Sobolev-type inequalities for a linear-plus-quadratic potential on the line

(a) A particle on the line has H = −d²/dx² + V with V = x²/2 + |x|/2 (ħ²/2m = 1). E₀ is its lowest energy. Bound E₀ from below by integrals over the classically allowed region.
(b) As in (a), with V = 2x² + |x|/2.
(c) As in (a), with V = 4x² + |x|/2.

Bounds are rounded outwards (lower ones down, upper ones up), and integrals are rounded up. Gaps and percentages come from the rounded numbers as printed.

(a) The ground state has no node, so work among even states. By symmetry all formulas are written for x > 0.

On the line, a well −v binds with energy at most κ², where κ^(2p − 1) = Cₚ∫vᵖ, C₁ = 1/2, C₂ = 3/16 and C₃ = 5/36 (Keller's sharp form of Sobolev's inequality). V increases, so with μ = V(R) it is at least μ − v, where v = μ − V on |x| < R and 0 elsewhere.

With x = Rs, μ − V = a(1 − s²) + b(1 − s), where a = R²/2 and b = R/2. With Iₚ = ∫vᵖ over (0, R), E₀ ≥ μ − (2CₚIₚ)^(2/(2p − 1)).

I₁ = R(2a/3 + b/2) = R³/3 + R²/4. At R = 1, with each term rounded up, that is at most 0.3334 + 0.25 = 0.5834, so E₀ ≥ 1/2 + 1/2 − (0.5834)² > 0.6596.

I₂ = R(8a²/15 + 5ab/6 + b²/3) = 2R⁵/15 + 5R⁴/24 + R³/12. At R = 1.7, with each term rounded up, that is at most 1.894 + 1.741 + 0.41 = 4.045, so E₀ ≥ (1/2)·1.7² + (1/2)·1.7 − ((3/8)·4.045)^(2/3) > 0.9748.

I₃ = R(16a³/35 + 11a²b/10 + 9ab²/10 + b³/4) = 2R⁷/35 + 11R⁶/80 + 9R⁵/80 + R⁴/32. At R = 2, with each term rounded up, that is at most 7.32 + 8.8 + 3.6 + 0.5 = 20.22, so E₀ ≥ (1/2)·2² + (1/2)·2 − ((5/18)·20.22)^(2/5) > 1.0056.

Upper bound. The mean energy of any trial state is at least E₀. The state ψ = e^(−a²x²/2) has ⟨xⁿ⁺²⟩/⟨xⁿ⟩ = (n + 1)/(2a²) and ⟨x⟩ = 1/(√π·a), and kinetic energy a²/2. So ⟨H⟩ = a²/2 + 1/(4a²) + 1/(2√π·a), which has a minimum near a = 0.935, and a = 15/16 gives E₀ ≤ 225/512 + 64/225 + 8/(15√π) < 1.0248.

So 1.0056 ≤ E₀ ≤ 1.0248, a gap of 1.9% of the zero-point energy. Numerically (uncertified) E₀ ≈ 1.02404. On the same scale the lower bounds 0.6596, 0.9748 and 1.0056 miss it by 36%, 4.8% and 1.8%, and the upper by 0.074%.

(b) With x = Rs, μ − V = a(1 − s²) + b(1 − s), where a = 2R² and b = R/2.

I₁ = R(2a/3 + b/2) = 4R³/3 + R²/4. At R = 0.7, with each term rounded up, that is at most 0.4574 + 0.1225 = 0.5799, so E₀ ≥ 2·0.7² + (1/2)·0.7 − (0.5799)² > 0.99371.

I₂ = R(8a²/15 + 5ab/6 + b²/3) = 32R⁵/15 + 5R⁴/6 + R³/12. At R = 1.2, with each term rounded up, that is at most 5.309 + 1.728 + 0.144 = 7.181, so E₀ ≥ 2·1.2² + (1/2)·1.2 − ((3/8)·7.181)^(2/3) > 1.54442.

I₃ = R(16a³/35 + 11a²b/10 + 9ab²/10 + b³/4) = 128R⁷/35 + 11R⁶/5 + 9R⁵/20 + R⁴/32. At R = 1.5, with each term rounded up, that is at most 62.49 + 25.06 + 3.42 + 0.16 = 91.13, so E₀ ≥ 2·1.5² + (1/2)·1.5 − ((5/18)·91.13)^(2/5) > 1.60796.

Upper bound. The state ψ = e^(−a²x²/2) has ⟨xⁿ⁺²⟩/⟨xⁿ⟩ = (n + 1)/(2a²) and ⟨x⟩ = 1/(√π·a), and kinetic energy a²/2. So ⟨H⟩ = a²/2 + 1/a² + 1/(2√π·a), which has a minimum near a = 1.24, and a = 5/4 gives E₀ ≤ 25/32 + 16/25 + 2/(5√π) < 1.64693.

So 1.60796 ≤ E₀ ≤ 1.64693, a gap of 2.4% of the zero-point energy. Numerically (uncertified) E₀ ≈ 1.646413. On the same scale the lower bounds 0.99371, 1.54442 and 1.60796 miss it by 40%, 6.2% and 2.3%, and the upper by 0.031%.

(c) With x = Rs, μ − V = a(1 − s²) + b(1 − s), where a = 4R² and b = R/2.

I₁ = R(2a/3 + b/2) = 8R³/3 + R²/4. At R = 0.6, with each term rounded up, that is at most 0.576 + 0.09 = 0.666, so E₀ ≥ 4·0.6² + (1/2)·0.6 − (0.666)² > 1.29644.

I₂ = R(8a²/15 + 5ab/6 + b²/3) = 128R⁵/15 + 5R⁴/3 + R³/12. At R = 1, with each term rounded up, that is at most 8.54 + 1.67 + 0.09 = 10.3, so E₀ ≥ 4 + 1/2 − ((3/8)·10.3)^(2/3) > 2.03824.

I₃ = R(16a³/35 + 11a²b/10 + 9ab²/10 + b³/4) = 1024R⁷/35 + 44R⁶/5 + 9R⁵/10 + R⁴/32. At R = 1.3, with each term rounded up, that is at most 183.6 + 42.5 + 3.4 + 0.1 = 229.6, so E₀ ≥ 4·1.3² + (1/2)·1.3 − ((5/18)·229.6)^(2/5) > 2.13930.

Upper bound. The state ψ = e^(−a²x²/2) has ⟨xⁿ⁺²⟩/⟨xⁿ⟩ = (n + 1)/(2a²) and ⟨x⟩ = 1/(√π·a), and kinetic energy a²/2. So ⟨H⟩ = a²/2 + 2/a² + 1/(2√π·a), which has a minimum near a = 1.45, and a = 23/16 gives E₀ ≤ 529/512 + 512/529 + 8/(23√π) < 2.19731.

So 2.13930 ≤ E₀ ≤ 2.19731, a gap of 2.6% of the zero-point energy. Numerically (uncertified) E₀ ≈ 2.196918. On the same scale the lower bounds 1.29644, 2.03824 and 2.13930 miss it by 41%, 7.2% and 2.6%, and the upper by 0.018%.